# A lower bound for every wave function made of electron pairs in fixed orbitals: 4 electrons in 7 orbitals of the molecule [CH3][K]

The molecule CH₃K (SMILES [CH3][K]). Its heavy atoms lie along y. Bond lengths in Å: C–K 2.73; C–H4 1.09. We keep 4 electrons in 7 localized RHF/def2-SVP orbitals, and freeze the other 24. Filled in the mean field: 1 = σ(C–H4), 2 = σ(C–K). Empty: 3 = sp(K), 4 = px(K), 5 = pz(K), 6 = σ*(C–K), 7 = σ*(C–H4). Only h_pp and the Coulomb and exchange integrals are kept, as no others matter below.

H = Σ h_pq E_pq + ½ Σ (pq|rs) (E_pq E_rs − δ_qr E_ps), where E_pq = a†_p↑ a_q↑ + a†_p↓ a_q↓. It is defined by these rounded integrals, in units of 10 millihartree, with h_pq = h_qp and (pq|rs) = (qp|rs) = (rs|pq). Any others are zero.
h11 = −198, h22 = −150, h33 = −44, h44 = −52, h55 = −52, h66 = −75, h77 = −113
(11|11) = 68, (11|22) = 39, (11|33) = 12, (11|44) = 14, (11|55) = 14, (11|66) = 22, (11|77) = 63, (22|22) = 49, (22|33) = 14, (22|44) = 16, (22|55) = 16, (22|66) = 25, (22|77) = 41, (33|33) = 19, (33|44) = 16, (33|55) = 16, (33|66) = 14, (33|77) = 12, (44|44) = 18, (44|55) = 16, (44|66) = 17, (44|77) = 14, (55|55) = 18, (55|66) = 17, (55|77) = 14, (66|66) = 20, (66|77) = 23, (77|77) = 64
(12|12) = 2, (16|16) = 1, (17|17) = 15, (26|26) = 5, (27|27) = 2, (34|34) = 2, (35|35) = 2, (36|36) = 1, (45|45) = 1, (46|46) = 3, (56|56) = 3, (67|67) = 1

Proved bounds are rounded outwards, the gaps between them come from the printed numbers, and a number after “at most” is rounded up. Means, estimates and other approximate numbers below are rounded one at a time, so a list of them can miss its exact total in the last digit, and one that shows as zero may just be small.

Let E be the lowest energy of 4 electrons among states in which each of these orbitals is either empty or doubly occupied (seniority zero). They include perfect pairing, the antisymmetrized geminal power and pair coupled cluster in these orbitals, so a lower bound on E limits the expectation value of H in any of those wave functions.

## Pairs as hard-core bosons

Let b_p = a_p↓ a_p↑ and N_p = b_p†b_p, which is 0 or 1. The b of different orbitals commute, and b_p b_p† = 1 − N_p. On these states
H = Σ_p (2 h_pp + (pp|pp)) N_p + Σ_{p<q} (4 (pp|qq) − 2 K_pq) N_p N_q + Σ_{p<q} K_pq (b_p†b_q + b_q†b_p),
with K_pq = (pq|pq). Count departures from the mean-field state Φ by x_i = 1 − N_i for its filled orbitals and x_a = N_a for its empty ones. Then the first two sums are
D = −427 + 176 x1 + 99 x2 + 35 x3 + 34 x4 + 34 x5 + 46 x6 + 220 x7 + 152 x1x2 − 48 x1x3 − 56 x1x4 − 56 x1x5 − 86 x1x6 − 222 x1x7 − 56 x2x3 − 64 x2x4 − 64 x2x5 − 90 x2x6 − 160 x2x7 + 60 x3x4 + 60 x3x5 + 54 x3x6 + 48 x3x7 + 62 x4x5 + 62 x4x6 + 56 x4x7 + 62 x5x6 + 56 x5x7 + 90 x6x7

## A trial state

Moving a pair from i to a raises D by some Δ. If that were the only excitation, it would have the amplitude −t, with t = K/(Δ/2 + √(Δ²/4 + K²)), and would lower the energy by K t. These are the main ones.

| i → a | K | Δ | t | K t |
| --- | --- | --- | --- | --- |
| 1 → 6 | 1 | 136 | 0.007 | 0.01 |
| 1 → 7 | 15 | 174 | 0.0856 | 1.28 |
| 2 → 6 | 5 | 55 | 0.090 | 0.45 |
| 2 → 7 | 2 | 159 | 0.013 | 0.03 |

Tuning the amplitudes numerically for the lowest energy gives
ψ = exp(−0.01 b6†b1 − 0.09 b7†b1 − 0.09 b6†b2 − 0.01 b7†b2) Φ.
Summing exactly over its 6 configurations gives ⟨x⟩ ≈ (0.008, 0.008, 0.000, 0.000, 0.000, 0.008, 0.008). D has the mean −425.131 and the hops −3.619, both rounded up, so E ≤ −428.75.

## A nearly linear bound on D

The squares will need a positive multiple of each x, so first get rid of most of D's products. They are large, but they are nearly those of the square of the total charge. With y_i = −x_i and y_a = x_a, the sum Σ y is zero, so we may subtract (Σ λ_p y_p)(Σ y). That takes λ_p + λ_q from the coefficient of each y_p y_q, and λ_p from that of x_p, as x² = x. If every y_p y_q had the same coefficient, taking each λ to be half of it would remove them all. In general we tune the λ numerically for the best final bound, together with the bounds on the products that remain. That tuning allows the square of any combination of the b, or of the b†, and not only the simpler squares in the next section. Tuning the λ, with general squares and nothing rounded, reaches a lower bound of about −428.79 (computed, not proved). With
λ = (74, 78, −22, −14, −14, 12, 78),
D = −427 + 102 x1 + 21 x2 + 57 x3 + 48 x4 + 48 x5 + 34 x6 + 142 x7 + 4 x1x3 + 4 x1x4 + 4 x1x5 − 70 x1x7 − 4 x2x7 + 96 x3x4 + 96 x3x5 + 64 x3x6 − 8 x3x7 + 90 x4x5 + 64 x4x6 − 8 x4x7 + 64 x5x6 − 8 x5x7
Drop the positive products. Bound each negative one by its own x, using x_p (1 − x_q) ≥ 0:
−70 x1x7 ≥ −70 x1, −4 x2x7 ≥ −4 x7, −8 x3x7 ≥ −8 x3, −8 x4x7 ≥ −8 x4, −8 x5x7 ≥ −8 x5
That leaves
D ≥ −427 + 32 x1 + 21 x2 + 49 x3 + 40 x4 + 40 x5 + 34 x6 + 138 x7

## Squares that vanish to first order

To first order in its amplitudes, a state like ψ is annihilated by B_i = b_i† + Σ_a t_ia b_a† and by B_a = b_a + Σ_i t_ia b_i. Subtract Σ z_p B_p†B_p from H. That removes the hop between i and a exactly if t_ia = K_ia/(z_i + z_a). The squares of the B also contain z_p x_p + r_p (1 − x_p), where r_p = Σ_q z_q t_pq², which we round up, and the r are what lowers the bound. A hop c between two filled or two empty orbitals becomes a square when |c| (x_p + x_q) is added, so that is taken from the x too. The z should be as large as all this allows. Subtracting μ Σ y trades the filled orbitals' coefficients against the empty ones'. The numerically tuned value μ = 3 leaves room for
z = (34.2, 22.4, 40.9, 30.9, 30.9, 23.3, 134.3)
B1 = b1† + (1/57.5) b6† + (15/168.5) b7†
B2 = b2† + (5/45.7) b6† + (2/156.7) b7†
B3 = b3
B4 = b4
B5 = b5
B6 = b6 + (1/57.5) b1 + (5/45.7) b2
B7 = b7 + (15/168.5) b1 + (2/156.7) b2

The squares' cross terms also change the hops between two filled or two empty orbitals, to c = K_pq − Σ_s z_s t_ps t_qs. The table below adds up their unrounded sizes for each orbital, and rounds up. The c are about
1.80 for 1–2, 2.00 for 3–4, 2.00 for 3–5, 1.00 for 3–6, 0.00 for 3–7, 1.00 for 4–5, 3.00 for 4–6, 0.00 for 4–7, 3.00 for 5–6, 0.00 for 5–7, 0.92 for 6–7

| orbital | coefficient of x, with μ | z | r | sizes of its leftover hops | what is left |
| --- | --- | --- | --- | --- | --- |
| 1 | 35 | 34.2 | 1.072 | 1.81 | 0.062 |
| 2 | 24 | 22.4 | 0.301 | 1.81 | 0.091 |
| 3 | 46 | 40.9 | 0 | 5 | 0.1 |
| 4 | 37 | 30.9 | 0 | 6 | 0.1 |
| 5 | 37 | 30.9 | 0 | 6 | 0.1 |
| 6 | 31 | 23.3 | 0.279 | 7.92 | 0.059 |
| 7 | 135 | 134.3 | 0.275 | 0.92 | 0.055 |

No leftover is negative. Hence E ≥ −427 − 1.072 − 0.301 − 0.279 − 0.275 = −428.927.

The lower bound is at most 0.18 below the upper bound. Evaluating each nonnegative part in ψ shows where that slack lies.

| part | slack |
| --- | --- |
| the squares for the filled orbitals | 0.01 |
| the squares for the empty orbitals | 0.01 |
| the squares for the leftover hops | 0.11 |
| the products that were dropped or bounded | 0.04 |
| the leftover terms in x, and rounding | 0.00 |
| rounding of the total and of the rows above | 0.01 |

## Putting the other hops to work

A hop K between two filled or two empty orbitals was paid for by the plain square of b_p + b_q or its adjoint, which doesn't vanish on ψ. Use the square of B_p + B_q instead. It pays for part of the main hops as well, and should win back up to about K Σ_s (t_ps + t_qs)².

| hop | K | estimated gain |
| --- | --- | --- |
| 1–2 | 2 | 0.05 |
| 3–4 | 2 | 0.00 |
| 3–5 | 2 | 0.00 |
| 3–6 | 1 | 0.01 |
| 4–5 | 1 | 0.00 |
| 4–6 | 3 | 0.04 |
| 5–6 | 3 | 0.04 |
| 6–7 | 1 | 0.03 |

Do this for 1–2, 3–6, 4–6, 5–6 and 6–7, and skip any hop whose estimate is under 5% of the largest. So subtract Σ Z_pq B_p†B_q, where the matrix Z has z on its diagonal and these K off it, and is positive definite. The amplitudes must now solve Σ_j Z_ij t_ja + Σ_b t_ib Z_ba = K_ia, and r_p = Σ t_pq Z_qs t_sp. With μ = 6, take
z = (38.8, 27, 38.9, 30.9, 30.9, 28, 132.1)
B1 = b1† − 0.0001 b3† − 0.0003 b4† − 0.0003 b5† + 0.011 b6† + 0.0876 b7†
B2 = b2† − 0.0014 b3† − 0.0047 b4† − 0.0047 b5† + 0.0908 b6† + 0.0109 b7†
B3 = b3 − 0.0001 b1 − 0.0014 b2
B4 = b4 − 0.0003 b1 − 0.0047 b2
B5 = b5 − 0.0003 b1 − 0.0047 b2
B6 = b6 + 0.011 b1 + 0.0908 b2
B7 = b7 + 0.0876 b1 + 0.0109 b2

The squares' cross terms also change the hops between two filled or two empty orbitals, to c = K_pq − Z_pq − Σ t_ps Z_su t_uq. The table below adds up their unrounded sizes for each orbital, and rounds up. The c are about
−0.16 for 1–2, 2.00 for 3–4, 2.00 for 3–5, 0.00 for 3–6, 0.00 for 3–7, 1.00 for 4–5, 0.01 for 4–6, 0.00 for 4–7, 0.01 for 5–6, 0.00 for 5–7, −0.08 for 6–7

| orbital | coefficient of x, with μ | z | r | sizes of its leftover hops | what is left |
| --- | --- | --- | --- | --- | --- |
| 1 | 38 | 38.8 | 1.019 | 0.17 | 0.049 |
| 2 | 27 | 27 | 0.245 | 0.17 | 0.075 |
| 3 | 43 | 38.9 | 0.001 | 4.01 | 0.091 |
| 4 | 34 | 30.9 | 0.001 | 3.02 | 0.081 |
| 5 | 34 | 30.9 | 0.001 | 3.02 | 0.081 |
| 6 | 28 | 28 | 0.232 | 0.11 | 0.122 |
| 7 | 132 | 132.1 | 0.305 | 0.09 | 0.115 |

No leftover is negative. Rounding the amplitudes leaves hops between filled and empty orbitals whose sizes add up to at most 0.017. Hence E ≥ −427 − 1.019 − 0.245 − 0.001 − 0.001 − 0.001 − 0.232 − 0.305 − 0.017 = −428.821.

The lower bound is at most 0.08 below the upper bound. Evaluating each nonnegative part in ψ shows where that slack lies.

| part | slack |
| --- | --- |
| the squares for the filled orbitals | 0.00 |
| the squares for the empty orbitals | 0.00 |
| the squares for the leftover hops | 0.00 |
| the products that were dropped or bounded | 0.04 |
| the leftover terms in x, and rounding | 0.02 |
| rounding of the total and of the rows above | 0.02 |

## Testing a natural-orbital functional

Piris's functional PNOF7 prescribes the means of x_p x_q and b_p†b_q directly, without a wave function. Pair the orbitals as 1–7 and 2–6, and let φ_p = √(⟨x_p⟩(1 − ⟨x_p⟩)). The two orbitals of a pair are excited together, with ⟨b_i†b_a⟩ = −φ_i. Orbitals of different pairs are excited independently, and yet have ⟨b_p†b_q⟩ = −φ_p φ_q. With ⟨x⟩ = 0.008 and 0.01 for the pairs, which is near its minimum, and 0 for any other orbital, its energy is about −428.83. That is very close to the proved bound, so we draw no conclusion from it.

## Result

So, rounding outwards, −428.83 ≤ E ≤ −428.75 is proved for this Hamiltonian. The window is 0.08 wide (about 0.80 millihartree), against the 1.75 by which the upper bound lies below the mean-field determinant. Diagonalizing in floating point gives E ≈ −428.76, which isn't part of the proof.

# The same method for one N–H σ bond and one N–O σ bond of ammonia oxide

Ammonia oxide (H₃NO, SMILES [NH3+][O-]). Bond lengths in Å: N–O 1.35; N–H5 1.04. We keep 4 electrons in 8 localized RHF/def2-SVP orbitals, and freeze the other 14. Filled in the mean field: 1 = σ(N–O), 2 = σ(N–H5). Empty: 3 = σ*(N–H5), 4 = σ*(N–O), 5 = outer π(N–H5), 6 = outer hybrid(N), 7 = outer sp(H5), 8 = outer π′(N–H5). Outer orbitals lie beyond the valence shells. Only h_pp and the Coulomb and exchange integrals are kept, as no others matter below.

H = Σ h_pq E_pq + ½ Σ (pq|rs) (E_pq E_rs − δ_qr E_ps), where E_pq = a†_p↑ a_q↑ + a†_p↓ a_q↓. It is defined by these rounded integrals, in units of 10 millihartree, with h_pq = h_qp and (pq|rs) = (qp|rs) = (rs|pq). Any others are zero.
h11 = −270, h22 = −259, h33 = −158, h44 = −153, h55 = −94, h66 = −71, h77 = −59, h88 = −33
(11|11) = 81, (11|22) = 49, (11|33) = 46, (11|44) = 73, (11|55) = 53, (11|66) = 47, (11|77) = 36, (11|88) = 55, (22|22) = 78, (22|33) = 67, (22|44) = 44, (22|55) = 52, (22|66) = 54, (22|77) = 56, (22|88) = 60, (33|33) = 65, (33|44) = 42, (33|55) = 48, (33|66) = 48, (33|77) = 52, (33|88) = 53, (44|44) = 75, (44|55) = 46, (44|66) = 43, (44|77) = 33, (44|88) = 49, (55|55) = 49, (55|66) = 44, (55|77) = 40, (55|88) = 50, (66|66) = 47, (66|77) = 39, (66|88) = 49, (77|77) = 48, (77|88) = 43, (88|88) = 59
(12|12) = 2, (13|13) = 2, (14|14) = 20, (15|15) = 8, (16|16) = 1, (17|17) = 1, (18|18) = 5, (23|23) = 17, (24|24) = 2, (25|25) = 5, (26|26) = 7, (27|27) = 8, (28|28) = 7, (34|34) = 2, (35|35) = 2, (36|36) = 6, (37|37) = 8, (38|38) = 4, (45|45) = 5, (46|46) = 1, (47|47) = 1, (48|48) = 3, (56|56) = 2, (57|57) = 2, (58|58) = 3, (67|67) = 2, (68|68) = 2, (78|78) = 2

Let E be the lowest energy of 4 electrons among states in which each of these orbitals is either empty or doubly occupied (seniority zero).

## Pairs as hard-core bosons

On these states
H = Σ_p (2 h_pp + (pp|pp)) N_p + Σ_{p<q} (4 (pp|qq) − 2 K_pq) N_p N_q + Σ_{p<q} K_pq (b_p†b_q + b_q†b_p),
with K_pq = (pq|pq). Count departures from the mean-field state Φ by x_i = 1 − N_i for its filled orbitals and x_a = N_a for its empty ones. Then the first two sums are
D = −707 + 267 x1 + 248 x2 + 163 x3 + 193 x4 + 255 x5 + 293 x6 + 280 x7 + 429 x8 + 192 x1x2 − 180 x1x3 − 252 x1x4 − 196 x1x5 − 186 x1x6 − 142 x1x7 − 210 x1x8 − 234 x2x3 − 172 x2x4 − 198 x2x5 − 202 x2x6 − 208 x2x7 − 226 x2x8 + 164 x3x4 + 188 x3x5 + 180 x3x6 + 192 x3x7 + 204 x3x8 + 174 x4x5 + 170 x4x6 + 130 x4x7 + 190 x4x8 + 172 x5x6 + 156 x5x7 + 194 x5x8 + 152 x6x7 + 192 x6x8 + 168 x7x8

## A trial state

Of the twelve excitations with a nonzero K, we keep only the ten with the largest t.

| i → a | K | Δ | t | K t |
| --- | --- | --- | --- | --- |
| 1 → 3 | 2 | 250 | 0.008 | 0.02 |
| 1 → 4 | 20 | 208 | 0.0953 | 1.91 |
| 1 → 5 | 8 | 326 | 0.025 | 0.20 |
| 1 → 8 | 5 | 486 | 0.010 | 0.05 |
| 2 → 3 | 17 | 177 | 0.095 | 1.62 |
| 2 → 4 | 2 | 269 | 0.007 | 0.01 |
| 2 → 5 | 5 | 305 | 0.016 | 0.08 |
| 2 → 6 | 7 | 339 | 0.0206 | 0.14 |
| 2 → 7 | 8 | 320 | 0.025 | 0.20 |
| 2 → 8 | 7 | 451 | 0.016 | 0.11 |

Tuning the amplitudes numerically for the lowest energy gives
ψ = exp(−0.01 b3†b1 − 0.09 b4†b1 − 0.02 b5†b1 − 0.01 b8†b1 − 0.09 b3†b2 − 0.01 b4†b2 − 0.02 b5†b2 − 0.02 b6†b2 − 0.02 b7†b2 − 0.01 b8†b2) Φ.
Summing exactly over its 25 configurations gives ⟨x⟩ ≈ (0.009, 0.009, 0.008, 0.008, 0.001, 0.000, 0.000, 0.000). D has the mean −703.25 and the hops −7.91, both rounded up, so E ≤ −711.16.

## A nearly linear bound on D

With y_i = −x_i and y_a = x_a, the sum Σ y is zero, so we may subtract (Σ λ_p y_p)(Σ y). Tuning the λ, with general squares and nothing rounded, reaches a lower bound of about −711.23 (computed, not proved). With
λ = (97, 95, 87, 77, 97, 85, 53, 107),
D = −707 + 170 x1 + 153 x2 + 76 x3 + 116 x4 + 158 x5 + 208 x6 + 227 x7 + 322 x8 + 4 x1x3 − 78 x1x4 − 2 x1x5 − 4 x1x6 + 8 x1x7 − 6 x1x8 − 52 x2x3 − 6 x2x5 − 22 x2x6 − 60 x2x7 − 24 x2x8 + 4 x3x5 + 8 x3x6 + 52 x3x7 + 10 x3x8 + 8 x4x6 + 6 x4x8 − 10 x5x6 + 6 x5x7 − 10 x5x8 + 14 x6x7 + 8 x7x8
Keep each positive product k_ia x_i x_a whose filled and empty orbitals are joined by a hop, and drop the other positive products. Bound each negative one by its own x, using x_p (1 − x_q) ≥ 0:
−78 x1x4 ≥ −78 x4, −2 x1x5 ≥ −2 x5, −4 x1x6 ≥ −4 x6, −6 x1x8 ≥ −6 x8, −52 x2x3 ≥ −52 x3, −6 x2x5 ≥ −6 x5, −22 x2x6 ≥ −22 x6, −60 x2x7 ≥ −60 x7, −24 x2x8 ≥ −24 x8, −10 x5x6 ≥ −10 x6, −10 x5x8 ≥ −10 x8
That leaves
D ≥ −707 + 170 x1 + 153 x2 + 24 x3 + 38 x4 + 150 x5 + 172 x6 + 167 x7 + 282 x8 + 4 x1x3 + 8 x1x7

## Squares that vanish to first order

Subtract Σ z_p B_p†B_p from H. Subtract the square of b_i†b_a + t_ia too, with the weight k_ia, which uses up a kept product and costs k_ia t_ia². That removes the hop between i and a exactly if t_ia = K_ia/(z_i + z_a + k_ia). The numerically tuned value μ = −74 leaves room for
z = (95.6, 78.7, 77.8, 101.6, 210.6, 233.3, 226.4, 342.3)
B1 = b1† + (2/177.4) b3† + (20/197.2) b4† + (8/306.2) b5† + (1/328.9) b6† + (1/330) b7† + (5/437.9) b8†
B2 = b2† + (17/156.5) b3† + (2/180.3) b4† + (5/289.3) b5† + (7/312) b6† + (8/305.1) b7† + (7/421) b8†
B3 = b3 + (2/177.4) b1 + (17/156.5) b2
B4 = b4 + (20/197.2) b1 + (2/180.3) b2
B5 = b5 + (8/306.2) b1 + (5/289.3) b2
B6 = b6 + (1/328.9) b1 + (7/312) b2
B7 = b7 + (1/330) b1 + (8/305.1) b2
B8 = b8 + (5/437.9) b1 + (7/421) b2

The squares' cross terms also change the hops between two filled or two empty orbitals, to c = K_pq − Σ_s z_s t_ps t_qs. The table below adds up their unrounded sizes for each orbital, and rounds up. The c are about
1.60 for 1–2, 1.80 for 3–4, 1.82 for 3–5, 5.80 for 3–6, 7.77 for 3–7, 3.85 for 3–8, 4.73 for 4–5, 0.95 for 4–6, 0.95 for 4–7, 2.87 for 4–8, 1.96 for 5–6, 1.96 for 5–7, 2.95 for 5–8, 1.95 for 6–7, 1.97 for 6–8, 1.96 for 7–8

| orbital | coefficient of x, with μ | z | r | sizes of its leftover hops | what is left |
| --- | --- | --- | --- | --- | --- |
| 1 | 96 | 95.6 | 1.248 | 1.6 | 0.048 |
| 2 | 79 | 78.7 | 1.362 | 1.6 | 0.062 |
| 3 | 98 | 77.8 | 0.941 | 21.05 | 0.091 |
| 4 | 112 | 101.6 | 0.994 | 11.31 | 0.084 |
| 5 | 224 | 210.6 | 0.089 | 13.43 | 0.059 |
| 6 | 246 | 233.3 | 0.041 | 12.64 | 0.101 |
| 7 | 241 | 226.4 | 0.055 | 14.6 | 0.055 |
| 8 | 356 | 342.3 | 0.035 | 13.6 | 0.135 |

No leftover is negative. The terms k t² add up to at most 0.001. Hence E ≥ −707 − 1.248 − 1.362 − 0.941 − 0.994 − 0.089 − 0.041 − 0.055 − 0.035 − 0.001 = −711.766.

The lower bound is at most 0.61 below the upper bound.

| part | slack |
| --- | --- |
| the squares for the filled orbitals | 0.06 |
| the squares for the empty orbitals | 0.08 |
| the squares for the leftover hops | 0.43 |
| the squares of the b_i†b_a + t | 0.00 |
| the products that were dropped or bounded | 0.03 |
| the leftover terms in x, and rounding | 0.01 |

## Putting the other hops to work

A hop K between two filled or two empty orbitals was paid for by the plain square of b_p + b_q or its adjoint, which doesn't vanish on ψ. Use the square of B_p + B_q instead.

| hop | K | estimated gain |
| --- | --- | --- |
| 1–2 | 2 | 0.06 |
| 3–4 | 2 | 0.05 |
| 3–5 | 2 | 0.03 |
| 3–6 | 6 | 0.10 |
| 3–7 | 8 | 0.15 |
| 3–8 | 4 | 0.06 |
| 4–5 | 5 | 0.09 |
| 4–6 | 1 | 0.01 |
| 4–7 | 1 | 0.01 |
| 4–8 | 3 | 0.04 |
| 5–6 | 2 | 0.00 |
| 5–7 | 2 | 0.01 |
| 5–8 | 3 | 0.01 |
| 6–7 | 2 | 0.00 |
| 6–8 | 2 | 0.00 |
| 7–8 | 2 | 0.00 |

Do this for 1–2, 3–4, 3–5, 3–6, 3–7, 3–8, 4–5, 4–6, 4–7, 4–8 and 5–8, and skip any hop whose estimate is under 5% of the largest. So subtract Σ Z_pq B_p†B_q, where the matrix Z has z on its diagonal and these K off it, and is positive definite. The amplitudes must now solve Σ_j Z_ij t_ja + Σ_b t_ib Z_ba + k_ia t_ia = K_ia, and r_p = Σ t_pq Z_qs t_sp. With μ = −65, take
z = (105.7, 88.8, 88.9, 103.3, 210.6, 230.8, 225.8, 342.7)
B1 = b1† + 0.0076 b3† + 0.0948 b4† + 0.0235 b5† + 0.0024 b6† + 0.0024 b7† + 0.0102 b8†
B2 = b2† + 0.0933 b3† + 0.0076 b4† + 0.0156 b5† + 0.0201 b6† + 0.023 b7† + 0.0151 b8†
B3 = b3 + 0.0076 b1 + 0.0933 b2
B4 = b4 + 0.0948 b1 + 0.0076 b2
B5 = b5 + 0.0235 b1 + 0.0156 b2
B6 = b6 + 0.0024 b1 + 0.0201 b2
B7 = b7 + 0.0024 b1 + 0.023 b2
B8 = b8 + 0.0102 b1 + 0.0151 b2

The squares' cross terms also change the hops between two filled or two empty orbitals, to c = K_pq − Z_pq − Σ t_ps Z_su t_uq. The table below adds up their unrounded sizes for each orbital, and rounds up. The c are about
−0.34 for 1–2, −0.16 for 3–4, −0.15 for 3–5, −0.17 for 3–6, −0.19 for 3–7, −0.14 for 3–8, −0.25 for 4–5, −0.04 for 4–6, −0.04 for 4–7, −0.12 for 4–8, 1.97 for 5–6, 1.96 for 5–7, −0.05 for 5–8, 1.96 for 6–7, 1.97 for 6–8, 1.97 for 7–8

| orbital | coefficient of x, with μ | z | r | sizes of its leftover hops | what is left |
| --- | --- | --- | --- | --- | --- |
| 1 | 105 | 105.7 | 1.124 | 0.35 | 0.074 |
| 2 | 88 | 88.8 | 1.203 | 0.35 | 0.053 |
| 3 | 89 | 88.9 | 0.782 | 0.81 | 0.072 |
| 4 | 103 | 103.3 | 0.958 | 0.61 | 0.048 |
| 5 | 215 | 210.6 | 0.082 | 4.38 | 0.102 |
| 6 | 237 | 230.8 | 0.037 | 6.11 | 0.127 |
| 7 | 232 | 225.8 | 0.048 | 6.13 | 0.118 |
| 8 | 347 | 342.7 | 0.032 | 4.24 | 0.092 |

No leftover is negative. Rounding the amplitudes leaves hops between filled and empty orbitals whose sizes add up to at most 0.117. The terms k t² add up to at most 0.001. Hence E ≥ −707 − 1.124 − 1.203 − 0.782 − 0.958 − 0.082 − 0.037 − 0.048 − 0.032 − 0.117 − 0.001 = −711.384.

The lower bound is at most 0.23 below the upper bound.

| part | slack |
| --- | --- |
| the squares for the filled orbitals | 0.02 |
| the squares for the empty orbitals | 0.03 |
| the squares for the leftover hops | 0.03 |
| the squares of the b_i†b_a + t | 0.00 |
| the products that were dropped or bounded | 0.03 |
| the leftover terms in x, and rounding | 0.12 |

## Testing a natural-orbital functional

Piris's functional PNOF7 prescribes the means of x_p x_q and b_p†b_q directly, without a wave function. Pair the orbitals as 1–4 and 2–3, and let φ_p = √(⟨x_p⟩(1 − ⟨x_p⟩)). With ⟨x⟩ = 0.01 and 0.01 for the pairs, which is near its minimum, and 0 for any other orbital, its energy is about −710.67. That is above the proved bound, so this test doesn't rule these means out.

## Result

So, rounding outwards, −711.39 ≤ E ≤ −711.16 is proved for this Hamiltonian. The window is 0.23 wide (about 2.3 millihartree), against the 4.16 by which the upper bound lies below the mean-field determinant. Diagonalizing in floating point gives E ≈ −711.20, which isn't part of the proof.